The second gap of the optical superlattice −cos 2x + 3 cos 6x

An atom on the infinite line has H = −d²/dx² + V with V = −cos 2x + 3 cos 6x, of period π, in recoil units. Bound the gap between bands 2 and 3.

Bounds are rounded outwards (lower ones down, upper ones up). Percentages, and bounds on the gap for this V, come from the printed numbers.

V is even, so by Floquet theory gap n lies between the levels aₙ and bₙ that grow out of cos nx and sin nx. Here they are a₂ and b₂, of period π. Subdividing the period proves V ≥ v = −3.52, against −4 from the amplitudes alone.

a₂ is the second level among 1, cos 2x, cos 4x, …, where
V × 1 = −cos 2x + 3 cos 6x
V cos 2x = −0.5 + cos 4x + 1.5 cos 8x
V cos 4x = cos 2x − 0.5 cos 6x + 1.5 cos 10x
V cos 6x = 1.5 − 0.5 cos 4x − 0.5 cos 8x + 1.5 cos 12x
Twice the mean of f(H − E)g, for f and g up to cos 6x, is the matrix

  [−2E, −1, 0, 3]
  [−1, 4 − E, 1, 0]
  [0, 1, 16 − E, −0.5]
  [3, 0, −0.5, 36 − E]

At E = 4.037 its pivots in Gaussian elimination (exact in sign) are −8.07, 0.0869, 0.449 and −0.268. As two are negative, min–max gives a₂ < 4.037. On the omitted waves H − E ≥ q² + v − E, where q ≥ 8 is the wave number. So the Schur complement is at least the matrix minus Σ uuᵀ/(q² + v − E), with u each wave's column of couplings. For the lower bound take E = 3.998:

omitted | u | denominator
cos 8x | (0, 1.5, 0, −0.5) | 64 − 3.52 − 3.998 = 56.482
cos 10x | (0, 0, 1.5, 0) | 100 − 3.52 − 3.998 = 92.482
cos 12x | (0, 0, 0, 1.5) | 144 − 3.52 − 3.998 = 136.482

The entries that change are
(2, 2): 0.002 − 2.25/56.482 ≈ −0.037836
(2, 4): 0 + 0.75/56.482 ≈ 0.013279
(3, 3): 12.002 − 2.25/92.482 ≈ 11.977671
(4, 4): 32.002 − 0.25/56.482 − 2.25/136.482 ≈ 31.981088

The pivots become −8.00, 0.0872, 0.513 and 5.66. As only one is negative, a₂ ≥ 3.998.

b₂ is the lowest level among sin 2x, sin 4x, sin 6x, …, where
V sin 2x = −2 sin 4x + 1.5 sin 8x
V sin 4x = −2 sin 2x − 0.5 sin 6x + 1.5 sin 10x
V sin 6x = −0.5 sin 4x − 0.5 sin 8x + 1.5 sin 12x
V sin 8x = 1.5 sin 2x − 0.5 sin 6x − 0.5 sin 10x + 1.5 sin 14x
Up to sin 8x the matrix is

  [4 − E, −2, 0, 1.5]
  [−2, 16 − E, −0.5, 0]
  [0, −0.5, 36 − E, −0.5]
  [1.5, 0, −0.5, 64 − E]

At E = 3.639 its pivots are 0.361, 1.28, 32.2 and −0.0310. As one is negative, b₂ < 3.639. For the lower bound take E = 3.638:

omitted | u | denominator
sin 10x | (0, 1.5, 0, −0.5) | 100 − 3.52 − 3.638 = 92.842
sin 12x | (0, 0, 1.5, 0) | 144 − 3.52 − 3.638 = 136.842
sin 14x | (0, 0, 0, 1.5) | 196 − 3.52 − 3.638 = 188.842

The entries that change are
(2, 2): 12.362 − 2.25/92.842 ≈ 12.33777
(2, 4): 0 + 0.75/92.842 ≈ 0.00808
(3, 3): 32.362 − 2.25/136.842 ≈ 32.34556
(4, 4): 60.362 − 0.25/92.842 − 2.25/188.842 ≈ 60.34739

The pivots become 0.362, 1.29, 32.2 and 0.477. As none is negative, b₂ ≥ 3.638.

So 0.359 ≤ a₂ − b₂ ≤ 0.399. With other numbers of waves in each sector:

waves | b₂ | a₂ | uncertainty/gap | time
2 | [3.636, 3.676] | [3.96, 4.13] | 58% | 2 ms
3 | [3.636, 3.676] | [3.997, 4.041] | 23% | 2 ms
4 | [3.63828, 3.63899] | [3.998, 4.037] | 11% | 2 ms
5 | [3.6383143, 3.6383218] | [4.00087, 4.00102] | 0.043% | 2 ms
6 | [3.6383143, 3.6383216] | [4.0008844, 4.0008930] | 0.0044% | 3 ms
7 | [3.63831449, 3.63831456] | [4.0008845, 4.0008917] | 0.0020% | 2 ms
8 | [3.63831449, 3.63831450] | [4.00088465, 4.00088467] | 8.3×10⁻⁶% | 2 ms

The gap therefore lies in [0.36257015, 0.36257018].

Perturbatively, a₂ − b₂ is about twice the amplitude for scattering from wave number −2 to 2. Keeping only forward steps:
−2 → 0 → 2: (−0.5)×(−0.5)/4 ≈ 0.0625
Twice that is about 0.125, which is 0.345 times the true value.

Changing one amplitude:

amplitude of cos 6x | a₂ − b₂
−3 | [−0.115, −0.114]
0 | [0.121, 0.122]
1.5 | [0.244, 0.245]
3 | [0.362, 0.363]
6 | [0.568, 0.569]
9 | [0.725, 0.726]

The change of sign proves that gap 2 closes for some amplitude between −3 and 0.